A lower bound worked in full for chlorodiazene (HNNCl) with N2–Cl at 3.1 Å, (4e, 4o)

The model geometry is planar Cs, with these bond lengths in Å: N1–N2 1.20; N2–Cl 1.81; N1–H 1.04. Angles: Cl–N2–N1 112°, H–N1–N2 106°. Dihedral: H–N1–N2–Cl 180°. From there N2–Cl is set to 3.1 Å, the pieces moving rigidly. H is the Coulomb Hamiltonian of 4 electrons in the 4 natural orbitals of a ¹A′ CASSCF/cc-pVDZ solution, with 14 inner orbitals (12 a′, 2 a″) kept full.

Orbitals (Cs labels; main atomic weights):
1 (a″): π(N1–N2); N1 2p 52%, N2 2p 47%
2 (a′): σ(N2–Cl); Cl 3p 54%, N2 2p 40%
3 (a′): σ*(N2–Cl); Cl 3p 46%, N2 2p 44%
4 (a″): π*(N1–N2); N2 2p 52%, N1 2p 48%

With E_pq = Σ_σ a†_pσ a_qσ, and leaving out the constant energy of the nuclei and inner orbitals, H = Σ h_pq E_pq + ½ Σ (pq|rs)(E_pq E_rs − δ_qr E_ps). The integrals below, rounded to whole millihartrees (mEh), define this finite model, whose lower bounds say nothing about the continuum. Those not related to them by permutation symmetry are zero.
h₁₁ = −1730, h₂₂ = −1303, h₃₃ = −1300, h₄₄ = −1400, h₁₄ = −100, h₂₃ = 256
(11|11) = 549, (22|22) = 368, (33|33) = 386, (44|44) = 600, (11|22) = 308, (11|33) = 333, (11|44) = 561, (22|33) = 374, (22|44) = 324, (33|44) = 352
(12|12) = 7, (13|13) = 9, (14|14) = 178, (23|23) = 198, (24|24) = 10, (34|34) = 12
(11|14) = −6, (11|23) = −161, (12|13) = −8, (12|24) = 6, (12|34) = −6, (13|24) = −6, (13|34) = 7, (14|22) = 56, (14|23) = −43, (14|33) = 62, (14|44) = 6, (22|23) = −3, (23|33) = −27, (23|44) = −176, (24|34) = −10

Enclose its lowest singlet energy E by a trial state and a certificate short enough to check.

Energy bounds are rounded outwards (lower ones down, upper ones up), and floors on eigenvalues and the certificate's constant are rounded down. Gaps come from the printed energies.

The determinant Φ with occupations |2200⟩ has E₀ = 2h₁₁ + 2h₂₂ + (11|11) + (22|22) + 4(11|22) − 2(12|12) = −3931. These orthogonal functions have its spin:
E₃₂²Φ/2, with coupling to Φ (23|23) = 198, lies −2h₂₂ + 2h₃₃ − (22|22) + (33|33) − 4(11|22) + 4(11|33) + 2(12|12) − 2(13|13) = 120 above it
E₄₁²Φ/2, with coupling to Φ (14|14) = 178, lies −2h₁₁ + 2h₄₄ − (11|11) + (44|44) − 4(11|22) + 4(22|44) + 2(12|12) − 2(24|24) = 769 above it
E₃₁²E₄₂²Φ/4, with coupling to Φ 0
On Φ and these, H − E₀ has the lower triangle [0; 198, 120; 178, 0, 769; 0, 178, 198, 901]. The coefficients 1, −0.74, −0.22, 0.16 give E ≤ −3931 − 301.4524/1.6216 ≤ −4116.89. Full CI, which is numerically exact, gives E ≤ −4118.209, so the correlation energy E₀ − E is 187.209 mEh.

On 4 electrons, H is a sum over pairs of K = (h + h′)/3 + v, where h and h′ act on the pair's two electrons and v is their repulsion. A singlet has on average 3 singlet and 3 triplet pairs. Each costs at least K's lowest eigenvalue for its spin (the D condition). The normalized pair 11 has 2×(−1730)/3 + 549 = −604.3, and 12 has (−1730 − 1303)/3 + 308 ± 7. Here are K's blocks, as rounded lower triangles, each with a floor on its eigenvalues that was proved by exact elimination.
Singlet 11, 14, 22, 23, 33, 44: [−604.3; −55.6, −304.3; 7.0, 8.5, −500.7; −11.3, −12.0, 116.4, −295.7; 9.0, 9.9, 198.0, 82.5, −480.7; 178.0, −38.7, 10.0, −14.1, 12.0, −333.3] ≥ −695.6
Singlet 12, 13, 24, 34: [−696.0; −83.7, −668.0; 28.7, −49.0, −567.0; −49.0, 35.7, −100.7, −536.0] ≥ −769.4
Triplet 12, 13, 24, 34: [−710.0; −67.7, −686.0; −16.7, 37.0, −587.0; 37.0, −21.7, −80.7, −560.0] ≥ −769.6
Triplet 14: at least −660.4
Triplet 23: at least −691.7
So E ≥ −3×769.4 − 3×769.6 = −4617.0, a gap of 266% of the correlation energy.

Holes give the Q condition. The full shell has the Fock elements F₁₁ = −1730 + 549 + 2×308 − 7 + 2×333 − 9 + 2×561 − 178 = 1029, F₂₂ = −1303 + 368 + 2×308 − 7 + 2×374 − 198 + 2×324 − 10 = 862, F₃₃ = −1300 + 386 + 2×333 − 9 + 2×374 − 198 + 2×352 − 12 = 985, F₄₄ = −1400 + 600 + 2×561 − 178 + 2×324 − 10 + 2×352 − 12 = 1474, F₁₄ = 123 and F₂₃ = −430, and the energy tr(h + F) = −1383. Its 4 holes have −F for h and the same repulsion, and form 3 singlet and 3 triplet pairs.
Singlet 11, 14, 22, 23, 33, 44: [−137.0; −66.5, −95.3; 7.0, 8.5, −206.7; −11.3, −12.0, 198.5, −43.7; 9.0, 9.9, 198.0, 164.5, −270.7; 178.0, −49.5, 10.0, −14.1, 12.0, −382.7] ≥ −477.5
Singlet 12, 13, 24, 34: [−315.3; −25.7, −329.3; 21.0, −49.0, −444.7; −49.0, 28.0, −42.7, −455.7] ≥ −497.5
Triplet 12, 13, 24, 34: [−329.3; −9.7, −347.3; −9.0, 37.0, −464.7; 37.0, −14.0, −22.7, −479.7] ≥ −500.7
Triplet 14: at least −451.4
Triplet 23: at least −439.7
So E ≥ −1383 − 3×497.5 − 3×500.7 = −4377.6, a gap of 139%.

Subtracting squares first does better. Let γ_pq = ⟨E_pq⟩ and Γ_pq,rs = Σ_στ ⟨a†_pσ a†_qτ a_sτ a_rσ⟩ = Γ_qp,sr = Γ_rs,pq in a real state, so that ⟨H⟩ = Σ h_pq γ_pq + ½ Σ (pr|qs) Γ_pq,rs. ‖B‖² is ⟨B†B⟩ summed over any spin components, P†_pq = a†_p↑a†_q↓ + a†_q↑a†_p↓ (one term if p = q), and T†_pq creates a normalized triplet pair.
s₁ = ‖P†₂₂ + 0.88P†₂₃ + 0.72P†₃₃‖² = 3.0672 − 1.7744γ₂₂ − 1.2928γ₃₃ − 3.0272γ₂₃ + 0.5Γ₂₂,₂₂ + 0.7744Γ₂₃,₂₃ + 0.7744Γ₂₃,₃₂ + 0.2592Γ₃₃,₃₃ + 1.76Γ₂₂,₂₃ + 0.72Γ₂₂,₃₃ + 1.2672Γ₂₃,₃₃
s₂ = ‖E₁₄ + 0.24E₄₁ − 0.16E₃₂ − 0.15E₂₃‖² = 0.0576γ₁₁ + 0.0256γ₂₂ + 0.0225γ₃₃ + γ₄₄ + 1.0576Γ₁₄,₄₁ + 0.0481Γ₂₃,₃₂ + 0.48Γ₁₁,₄₄ − 0.392Γ₁₂,₄₃ − 0.3768Γ₁₃,₄₂ + 0.048Γ₂₂,₃₃
s₃ = ‖T†₁₄‖² = 3 − 1.5γ₁₁ − 1.5γ₄₄ + 0.5Γ₁₄,₁₄ − 0.5Γ₁₄,₄₁
s₄ = ‖P†₁₁ − 0.53P†₁₄ + 0.21P†₄₄‖² = 1.6059 − 1.2809γ₁₁ − 0.325γ₄₄ + 1.2826γ₁₄ + 0.5Γ₁₁,₁₁ + 0.2809Γ₁₄,₁₄ + 0.2809Γ₁₄,₄₁ + 0.02205Γ₄₄,₄₄ − 1.06Γ₁₁,₁₄ + 0.21Γ₁₁,₄₄ − 0.2226Γ₁₄,₄₄
s₅ = ‖E₁₂ − E₁₃ + 0.26E₄₂‖² = 1.0676γ₂₂ + γ₃₃ − 2γ₂₃ + Γ₁₂,₂₁ + Γ₁₃,₃₁ + 0.0676Γ₂₄,₄₂ + 0.52Γ₁₂,₂₄ − 2Γ₁₂,₃₁ − 0.52Γ₁₂,₃₄
s₆ = ‖E₂₃ + 0.72E₃₂ + 0.25E₁₄ + 0.05E₄₁‖² = 0.0025γ₁₁ + 0.5184γ₂₂ + γ₃₃ + 0.0625γ₄₄ + 0.065Γ₁₄,₄₁ + 1.5184Γ₂₃,₃₂ + 0.025Γ₁₁,₄₄ + 0.46Γ₁₂,₄₃ + 0.572Γ₁₃,₄₂ + 1.44Γ₂₂,₃₃
s₇ = ‖E₁₃ + 0.96E₁₂ + 0.15E₄₂‖² = 0.9441γ₂₂ + γ₃₃ + 1.92γ₂₃ + 0.9216Γ₁₂,₂₁ + Γ₁₃,₃₁ + 0.0225Γ₂₄,₄₂ + 0.288Γ₁₂,₂₄ + 1.92Γ₁₂,₃₁ + 0.3Γ₁₂,₃₄

In ⟨H⟩ − 142.9s₁ − 218s₂ − 102s₃ − 99.5s₄ − 8.7s₅ − 12s₆ − 2s₇, these coefficients change:
constant: −3.0672×142.9 − 3×102 − 1.6059×99.5 ≥ −904.09
γ₁₁: −1730 − 0.0576×218 + 1.5×102 + 1.2809×99.5 − 0.0025×12 ≈ −1462.14
γ₂₂: −1303 + 1.7744×142.9 − 0.0256×218 − 1.0676×8.7 − 0.5184×12 − 0.9441×2 ≈ −1072.42
γ₃₃: −1300 + 1.2928×142.9 − 0.0225×218 − 8.7 − 12 − 2 ≈ −1142.86
γ₄₄: −1400 − 218 + 1.5×102 + 0.325×99.5 − 0.0625×12 ≈ −1433.41
γ₁₄: −200 − 1.2826×99.5 ≈ −327.62
γ₂₃: 512 + 3.0272×142.9 + 2×8.7 − 1.92×2 ≈ 958.15
Γ₁₁,₁₁: 274.5 − 0.5×99.5 = 224.75
Γ₁₂,₂₁: 7 − 8.7 − 0.9216×2 ≈ −3.54
Γ₁₃,₃₁: 9 − 8.7 − 2 = −1.7
Γ₁₄,₁₄: 561 − 0.5×102 − 0.2809×99.5 ≈ 482.05
Γ₁₄,₄₁: 178 − 1.0576×218 + 0.5×102 − 0.2809×99.5 − 0.065×12 ≈ −30.29
Γ₂₂,₂₂: 184 − 0.5×142.9 = 112.55
Γ₂₃,₂₃: 374 − 0.7744×142.9 ≈ 263.34
Γ₂₃,₃₂: 198 − 0.7744×142.9 − 0.0481×218 − 1.5184×12 ≈ 58.63
Γ₂₄,₄₂: 10 − 0.0676×8.7 − 0.0225×2 ≈ 9.37
Γ₃₃,₃₃: 193 − 0.2592×142.9 ≈ 155.96
Γ₄₄,₄₄: 300 − 0.02205×99.5 ≈ 297.81
Γ₁₁,₁₄: −12 + 1.06×99.5 = 93.47
Γ₁₁,₄₄: 178 − 0.48×218 − 0.21×99.5 − 0.025×12 ≈ 52.17
Γ₁₂,₂₄: 12 − 0.52×8.7 − 0.288×2 = 6.9
Γ₁₂,₃₁: −16 + 2×8.7 − 1.92×2 = −2.44
Γ₁₂,₃₄: −12 + 0.52×8.7 − 0.3×2 ≈ −8.08
Γ₁₂,₄₃: −86 + 0.392×218 − 0.46×12 ≈ −6.06
Γ₁₃,₄₂: −86 + 0.3768×218 − 0.572×12 ≈ −10.72
Γ₁₄,₄₄: 12 + 0.2226×99.5 ≈ 34.15
Γ₂₂,₂₃: −6 − 1.76×142.9 ≈ −257.5
Γ₂₂,₃₃: 198 − 0.72×142.9 − 0.048×218 − 1.44×12 ≈ 67.37
Γ₂₃,₃₃: −54 − 1.2672×142.9 ≈ −235.08
Sharing each, unrounded, among its equal moments gives new integrals, and a new K.
Singlet 11, 14, 22, 23, 33, 44: [−525.26; −11.13, −513.42; 7.00, 8.49, −489.84; −11.31, −12.00, 43.75, −416.46; 9.00, 9.90, 67.37, 59.61, −449.99; 52.17, −53.07, 10.00, −14.14, 12.00, −360.00] ≥ −541.99
Singlet 12, 13, 24, 34: [−540.39; −2.53, −537.03; 4.85, −11.36, −501.91; −7.07, 14.40, −26.31, −494.76] ≥ −541.99
Triplet 12, 13, 24, 34: [−533.31; −0.09, −533.63; 2.05, −0.64, −520.64; −1.01, −0.40, −6.31, −518.76] ≥ −533.71
Triplet 14: at least −452.85
Triplet 23: at least −533.73
So E ≥ −904.09 − 3×541.99 − 3×533.73 = −4131.25, a gap of 7.0%, and with the short trial state −4131.25 ≤ E ≤ −4116.89.

What each square buys, with the weights optimized afresh each time:
square | E ≥ with those up to it | E ≥ with all but it
s₁ | −4396 | −4523
s₂ | −4324 | −4319
s₃ | −4240.3 | −4234.1
s₄ | −4147.2 | −4229.8
s₅ | −4137.9 | −4144.7
s₆ | −4132.3 | −4137.4
s₇ | −4129.7 | −4132.3

A semidefinite program over all squares of aa, a†a† and a†a (DQG) certifies −4119.990 (a gap of 0.95%, in 0.04 s). Adding T1 and T2′, the sums of two squares of cubic operators whose three-electron terms cancel, gives −4118.231 (a gap of 0.012%, in 0.09 s).